Stability against breakup of charges (+3, −1, −2, +2, −2) of masses (10, 1.5, 1.5, 1, 1)

Five point charges move in continuous three-dimensional space, with H = Σ pᵢ²/2mᵢ + Σᵢ<ⱼ qᵢqⱼ/rᵢⱼ and ħ = 1. Particles 1 to 5 have charges +3, −1, −2, +2, −2 and masses 10, 1.5, 1.5, 1, 1. E is the bottom of the spectrum, at zero total momentum. Labels such as 12 name groups of particles. Is there a bound state, and by how much?

All bounds are rounded outwards (lower ones down, upper ones up), with T rounded up. Percentages come from the printed numbers and, except the first trial function's, are rounded down.

By the HVZ theorem the continuum starts at the lowest breakup into two fragments. A trial energy proves binding only against lower bounds on those. A fragment with no attraction counts as 0, and a pair with attraction −g/r and ν = 1/mᵢ + 1/mⱼ has −g²/(2ν). Triples are bounded below by a verified local energy (Barta) or by their pairs, and quadruples by a splitting into triples. Upper bounds come from Gaussians or from their own breakups. Rounded outwards:
12: g = 3, ν = 23/30, energy [−5.8696, −5.8695]
13: g = 6, ν = 23/30, energy [−23.4783, −23.4782]
15: g = 6, ν = 1.1, energy [−16.3637, −16.3636]
24: g = 2, ν = 5/3, energy −1.2
34: g = 4, ν = 5/3, energy −4.8
45: g = 4, ν = 2, energy −4
123: [−24.3981, −24.3323], at least 3.6% below its pair 13
124: [−5.8895, −5.8695], not shown to be below its pair 12
125: [−17.5085, −17.4687], at least 6.7% below its pair 15
134: [−23.5213, −23.4782], not shown to be below its pair 13
135: [−26.8183, −26.6879], at least 13% below its pair 13
145: [−16.3951, −16.3636], not shown to be below its pair 15
234: [−4.8082, −4.8000], not shown to be below its pair 34
245: [−4.0182, −4.0000], not shown to be below its pair 45
345: [−4.8263, −4.8035], at least 0.072% below its pair 34
1234: [−24.8031, −24.6782]
1235: [−26.9875, −26.6879]
1245: [−17.8207, −17.5636]
1345: [−29.6297, −28.3914]
2345: [−5.1172, −4.8035]

The breakups are:
fragments | their charges | energy
1345 + 2 | +1, −1 | [−29.6297, −28.3914]
123 + 45 | 0, 0 | [−28.3981, −28.3323]
135 + 24 | −1, +1 | [−28.0183, −27.8879]
245 + 13 | −1, +1 | [−27.4965, −27.4782]
1235 + 4 | −2, +2 | [−26.9875, −26.6879]
1234 + 5 | +2, −2 | [−24.8031, −24.6782]
134 + 25 | +3, −3 | [−23.5213, −23.4782]
125 + 34 | 0, 0 | [−22.3085, −22.2687]
234 + 15 | −1, +1 | [−21.1719, −21.1636]
1245 + 3 | +2, −2 | [−17.8207, −17.5636]
145 + 23 | +3, −3 | [−16.3951, −16.3636]
345 + 12 | −2, +2 | [−10.6959, −10.6730]
124 + 35 | +4, −4 | [−5.8895, −5.8695]
2345 + 1 | −3, +3 | [−5.1172, −4.8035]
235 + 14 | −5, +5 | 0
The threshold is in [−29.6297, −28.3914]. If the lowest breakup has oppositely charged fragments, their 1/r tail binds them. So it's enough to get below the breakups whose fragments aren't oppositely charged, which lie at or above −28.3981 (123 + 45).

A first trial function is exp(−Σ aᵢⱼrᵢⱼ²), with a₁₂ = 0.57, a₁₃ = 17, a₁₅ = 0.057, a₂₄ = 0.0089, a₃₄ = 0.011, a₄₅ = 1.1 and the rest zero. Its kinetic energy is (3/2)Σaν ≈ (3/2)(0.57 × 23/30 + 17 × 23/30 + 0.057 × 1.1 + 0.0089 × 5/3 + 0.011 × 5/3 + 1.1 × 2) ≈ 23.65. Each ⟨1/r⟩ is √(8/(πΩ)), where Ω is the pair's resistance in a network of conductances aᵢⱼ: Ω₁₂ = 1.731, Ω₁₃ = 0.05879, Ω₁₄ = 13.52, Ω₁₅ = 13.09, Ω₂₃ = 1.789, Ω₂₄ = 14.84, Ω₂₅ = 14.42, Ω₃₄ = 13.56, Ω₃₅ = 13.13, Ω₄₅ = 0.8971. The potential energy is −3 × 1.213 − 6 × 6.581 + 6 × 0.4340 − 6 × 0.4411 + 2 × 1.193 − 2 × 0.4142 + 2 × 0.4202 − 4 × 0.4334 + 4 × 0.4404 − 4 × 1.685 ≈ −47.48. The total, about −23.83, is 20% short of −29.6297.

Sums of such Gaussians, with every aᵢⱼ locally optimized as a random search adds terms, under a growing cap on their widths, give in ball arithmetic the upper bounds U. Margins are relative, and rounded down.
Gaussians | U | margin below −29.6297 | below −28.3914 (no proof) | seconds
1 | −23.91 | −19.4% | −15.8% | 0.08
4 | −27.72 | −6.45% | −2.37% | 0.3
12 | −28.19 | −4.86% | −0.710% | 0.9
35 | −28.3193 | −4.43% | −0.254% | 2.0
100 | −28.3318 | −4.39% | −0.210% | 5.3
300 | −29.0817 | −1.85% | 2.43% | 27

U first passes −28.3981 with 300 Gaussians, so the system is bound. But U doesn't get below −29.6297, so no least binding energy is proved. A separate splitting of H into triples gives E ≥ −32.551, so the binding energy is at most 4.16.

In the last trial state (⟨1/r⟩ is rounded so as to raise the energy, and ⟨r⟩ is uncertified):
pairs | qᵢqⱼ | ⟨1/r⟩ | ⟨r⟩ | ⟨r⟩ of the pair alone
12 | −3 | 1.1912 | 1.25 | 0.383
13 | −6 | 7.2653 | 0.213 | 0.192
14 | +6 | 1.2891 | 1.00 | –
15 | −6 | 3.0080 | 0.574 | 0.275
23 | +2 | 1.1176 | 1.27 | –
24 | −2 | 1.1171 | 1.31 | 1.25
25 | +2 | 0.95860 | 1.38 | –
34 | −4 | 1.3257 | 1.01 | 0.625
35 | +4 | 2.2795 | 0.635 | –
45 | −4 | 1.6039 | 0.928 | 0.750
Its potential energy is thus V ≤ −58.161, and its kinetic energy is found to be T ≤ 32.738/m₁ + 0.94407/m₂ + 26.827/m₃ + 1.7046/m₄ + 5.5894/m₅. For other masses the same state, best dilated, gives E ≤ −V²/(4T). That proves binding if it's below each breakup whose fragments don't have opposite charges, since a 1/r tail binds any that do. For a fragment of three or more, lighter particles keep the lower bound, and ones f times as heavy at worst multiply it by f. For example:
change | T | E ≤ | those breakups ≥ | verdict
m₁ × 0.8 | 29.901 | −28.282 | −28.399 (123 + 45) | undecided
m₁ × 1.25 | 28.428 | −29.747 | −34.498 (123 + 45) | undecided
m₂ × 0.8 | 29.240 | −28.921 | −28.399 (123 + 45) | bound
m₂ × 1.25 | 28.956 | −29.205 | −34.498 (123 + 45) | undecided
m₃ × 0.8 | 33.554 | −25.203 | −28.399 (123 + 45) | undecided
m₃ × 1.25 | 25.505 | −33.157 | −34.498 (123 + 45) | undecided
m₄ × 0.8 | 29.508 | −28.659 | −27.954 (123 + 45) | bound
m₄ × 1.25 | 28.741 | −29.424 | −28.843 (123 + 45) | bound
m₅ × 0.8 | 30.480 | −27.745 | −27.954 (123 + 45) | undecided
m₅ × 1.25 | 27.964 | −30.241 | −28.843 (123 + 45) | bound